The quadrupole moment Θ_zz of FBS from density matrices under an energy cap

FBS is linear, in the order F–B–S along z. It has F–B = 1.28 Å and B–S = 1.62 Å. Ĥ is the Coulomb Hamiltonian of 10 electrons (20 more are frozen) in 9 orbitals: 2π⁴ 9σ² 3π⁴ of Hartree–Fock (RHF) in cc-pVDZ, and the 4 virtual combinations closest to the STO-3G space. Its rounded integrals define a finite-basis problem, not the continuum one. Energies are in mEh, with totals counted from E(RHF) = −521.734 Eh. The Fock levels are 2π −758 (90% on F), 9σ −541 (77% on S), 3π −401 (79% on S), 4π 224 (73% on B), 10σ 355 (59% on B) and 11σ 875 (59% on B). Percentages are uncertified weights of orbitals on atoms and, below, of vectors in excitations i → a of the RHF determinant (only the largest are listed).

ψ is the lowest of 1386 ¹A₁ states (in C₂v), and A is the quadrupole moment Θ_zz, ½Σq(3z² − r²) over all charges q, about the centre of nuclear charge (in ea₀²). Operators are projected on these states. Enclose ⟨A⟩ in ψ by semidefinite programs over the 504 elements of the one- and two-electron density matrices, given the electron number N, the spin S and an upper bound U on the energy. Bounds are rounded outwards. Widths are taken from the printed bounds; other table entries, intermediate steps and diagnostics use unrounded values.

The one-electron matrix of A has the rounded eigenvalues −10.65 (×2), −8.73, −4.28, −3.63 (×2), −0.61, 0.17 (×2), and the nuclei and frozen electrons add 60.86. Filling the unrounded ones from either end with 5 pairs gives A₋ = −15.1 ≤ A ≤ A₊ = 45.8. Shell by shell, RHF gives 60.858 (nuclei and frozen electrons) − 4×9.813 (2π) − 2×6.717 (9σ) − 4×2.319 (3π) ≈ −1.10. Every state has ⟨O†O⟩ ≥ 0 for O ~ aa (D), a†a† (Q) and a†a (G), and ⟨O†O + OO†⟩ ≥ 0 for aaa (T1) and a†aa (T2). For O ~ a†a that keep its spin and spatial symmetry, the eigenstate ψ also obeys 9 Brillouin equations ⟨[Ĥ, O]⟩ = 0 (B) and, being the lowest, stability, ⟨[O†, [Ĥ, O]]⟩ ≥ 0 (St). So ⟨A⟩ lies between the extremes of A over all density matrices that pass these tests and have ⟨Ĥ⟩ ≤ U; no gap is needed. With U = −52.33, from full CI, verified dual solutions give these intervals, whose widths are in units of 0.546, the distance from RHF's −1.102 to the uncertified true −0.556:
conditions | largest block | seconds | energy ≥ | ⟨A⟩ | width
D and occupations ≤ 2 | 18 | 0.29 | −7131 | [−15.1, 32.3] | 87
DQ | 18 | 0.38 | −327 | [−4.6, 18.6] | 42
DQG | 27 | 1.1 | −59.4 | [−1.7, 1.0] | 4.9
DQG + B | 27 | 1.0 | −59.4 | [−0.78, 0.09] | 1.6
DQG + T1 + T2 | 189 | 53 | −52.63 | [−0.81, −0.28] | 0.97
DQG + T1 + T2 + B | 189 | 52 | −52.63 | [−0.63, −0.46] | 0.31

B removes 68% of the DQG width. It cannot raise the energy bound, since the relaxed set is closed under orbital rotations. T1 and T2 take the distance from that bound to U from 7.07 to 0.3, for which a square-root law predicts a width of 2.7×√(0.3/7.07) ≈ 0.56; it is 0.53. Keeping occupations between 0 and 2, DQG + B gives [−0.9, 0.3] without D, [−0.9, 0.6] without Q and [−1.3, 18.0] without G.

On states of this N and S, with the squares O†O sorted by O's spin, the DQG certificates read, with rounded multipliers, A + 1.7 ⪰ 0.0873(U − Ĥ) + squares, whose mean in ψ includes 65% from singlet G, 12% from triplet G and 9.4% from triplet Q; and 1.0 − A ⪰ 0.0964(U − Ĥ) + squares, whose mean in ψ includes 72% from singlet G, 8.4% from triplet G and 7.6% from singlet Q. DQG's extreme one-electron density matrices (uncertified) differ most in:
element | of A | at the minimum | in ψ | at the maximum
9σ–10σ | 2.37 | −0.053 | 0.006 | 0.074
2π–4π | 2.47 | −0.032 | 0.022 | 0.094
9σ–11σ | 2.57 | −0.047 | −0.013 | 0.018
3π–4π | 1.51 | 0.012 | 0.035 | 0.050
The minimum has |⟨[Ĥ, O]⟩| = 110 for the rotation of 9σ into 11σ, and a violated doublet T2 condition, led by a†(10σ) a(4π) a(3π). The maximum has |⟨[Ĥ, O]⟩| = 110 for the rotation of 2π into 4π, and a violated doublet T2 condition, led by a†(10σ) a(4π) a(4π).

Looser caps give these intervals, beside the extremes over genuine states under the same cap:
cap U | all ¹A₁ states (uncertified) | DQG | DQG + B | DQG + B + St
none | – | [−15.1, 45.8] | [−8.8, 43.1] | [−5.5, 24.1]
0 (RHF) | [−3.8, 3.2] | [−4.0, 3.7] | [−1.4, 1.4] | [−1.3, 1.4]
−48.5 (CISD) | [−1.5, 0.4] | [−2.0, 1.3] | [−0.9, 0.3] | [−0.9, 0.3]
−52.33 (full CI) | [−0.587, −0.524] | [−1.7, 1.0] | [−0.78, 0.09] | [−0.78, 0.09]

Under the RHF and CISD caps, DQG + B gives a narrower interval than perfect knowledge of which density matrices belong to states would. With no cap, B and St leave 49% of DQG's interval, and B alone 85%. The RHF value, −1.102, is first excluded by DQG + B, and DQG + T1 + T2 + B proves that correlation in this space raises ⟨A⟩ by 0.47 to 0.65 ea₀². ⟨A⟩ is negative, as DQG + T1 + T2 is the first to prove.